A sum of squares for a Heisenberg magnet on the complete bipartite graph of 2 + 3 sites

Site i has spin sᵢ and spin vector Sᵢ (ħ = 1). Enclose the lowest eigenvalue E₀ of
  H = 3S₁·S₃ + 2S₁·S₄ + S₁·S₅ + S₂·S₃ + 2S₂·S₄ + 3S₂·S₅, with all spins 1/2

Bounds are rounded outwards (lower ones down, upper ones up). Percentages come from the rounded numbers as printed.

The aim is to write the energy as a constant plus squares A†A, whose means cannot be negative. Write [i j] for 4Sᵢ·Sⱼ. For spins ½, [i j]² = 3 − 2[i j] and [i j][j k] + [j k][i j] = 2[i k]. H is unchanged by the site permutation (1 2)(3 5). Average the ground state over the group that this generates, and write ≃ between operators that then have equal means. Let K = 4H ≃ 6[1 3] + 4[1 4] + 2[1 5], and take
  A₁ = 2[2 4] − 3[3 4] + 4[4 5]
    A₁² = 87 − 8[2 4] − 12[2 3] + 16[2 5] − 18[3 4] − 24[3 5] − 32[4 5] ≃ 87 − 8[1 4] − 12[1 5] + 16[1 3] − 50[3 4] − 24[3 5]
  A₂ = 11 + [2 3] + 2[2 4] + 3[2 5]
    A₂² = 163 + 20[2 3] + 36[2 4] + 48[2 5] + 4[3 4] + 6[3 5] + 12[4 5] ≃ 163 + 20[1 5] + 36[1 4] + 48[1 3] + 16[3 4] + 6[3 5]
Let W = 3A₁² + 14A₂², and compare it with the energy term by term:
operator | coefficient in W | in 120K
[1 3] | 3·16 + 14·48 = 720 | 720
[1 4] | 3·(−8) + 14·36 = 480 | 480
[1 5] | 3·(−12) + 14·20 = 244 | 240
[3 4] | 3·(−50) + 14·16 = 74 | 0
[3 5] | 3·(−24) + 14·6 = 12 | 0
1 | 3·87 + 14·163 = 2543 | 0
So 120K ≃ W − 2543 − 4[1 5] − 74[3 4] − 12[3 5]. As ⟨W⟩ ≥ 0 and each bracket is −3 or 1, 4E₀ ≥ (−2543 − 4 − 74 − 12)/120 = −2633/120 ≥ −21.9417.

For an upper bound, take 2a + 2b + 2c + d, where a = (1,3)(2,4), b = (1,3)(2,5), c = (1,4)(2,5), d = (1,5)(2,3) are products of singlets (↑↓ − ↓↑)/√2, with the free spin up. Between two of them, Sᵢ·Sⱼ is −3/4 or 3/4 times the overlap if their bonds link i to j in an odd or even number of steps, and otherwise 0. So
  ⟨a|H|a⟩ = (3/4)(−3 − 2) = −15/4
  ⟨a|b⟩ = 1/2, ⟨a|H|b⟩ = (3/8)(−3 − 2 − 3) = −3
  ⟨a|c⟩ = 1/4, ⟨a|H|c⟩ = (3/16)(−3 − 2 − 1 − 1 − 2 − 3) = −9/4
  ⟨a|d⟩ = 1/4, ⟨a|H|d⟩ = (3/16)(−3 − 2 − 1 − 1 − 2 − 3) = −9/4
  ⟨b|H|b⟩ = (3/4)(−3 − 3) = −9/2
  ⟨b|c⟩ = 1/2, ⟨b|H|c⟩ = (3/8)(−3 − 2 − 3) = −3
  ⟨b|d⟩ = 1/2, ⟨b|H|d⟩ = (3/8)(−3 − 1 − 1 − 3) = −3
  ⟨c|H|c⟩ = (3/4)(−2 − 3) = −15/4
  ⟨c|d⟩ = 1/4, ⟨c|H|d⟩ = (3/16)(−3 − 2 − 1 − 1 − 2 − 3) = −9/4
  ⟨d|H|d⟩ = (3/4)(−1 − 1) = −3/2
and ⟨H⟩ = [4·(−15/4) + 8·(−3) + 8·(−9/4) + 4·(−9/4) + 4·(−9/2) + 8·(−3) + 4·(−3) + 4·(−15/4) + 4·(−9/4) − 3/2]/[4 + 8·(1/2) + 8·(1/4) + 4·(1/4) + 4 + 8·(1/2) + 4·(1/2) + 4 + 4·(1/4) + 1] = −97/18 ≤ −5.3888.

Hence −5.4855 ≤ E₀ ≤ −5.3888, a gap of 1.8% of the trial energy's depth below the spectrum's mean (at 0). Numerically (uncertified) E₀ ≈ −5.3923, so the lower bound has 96% of the slack.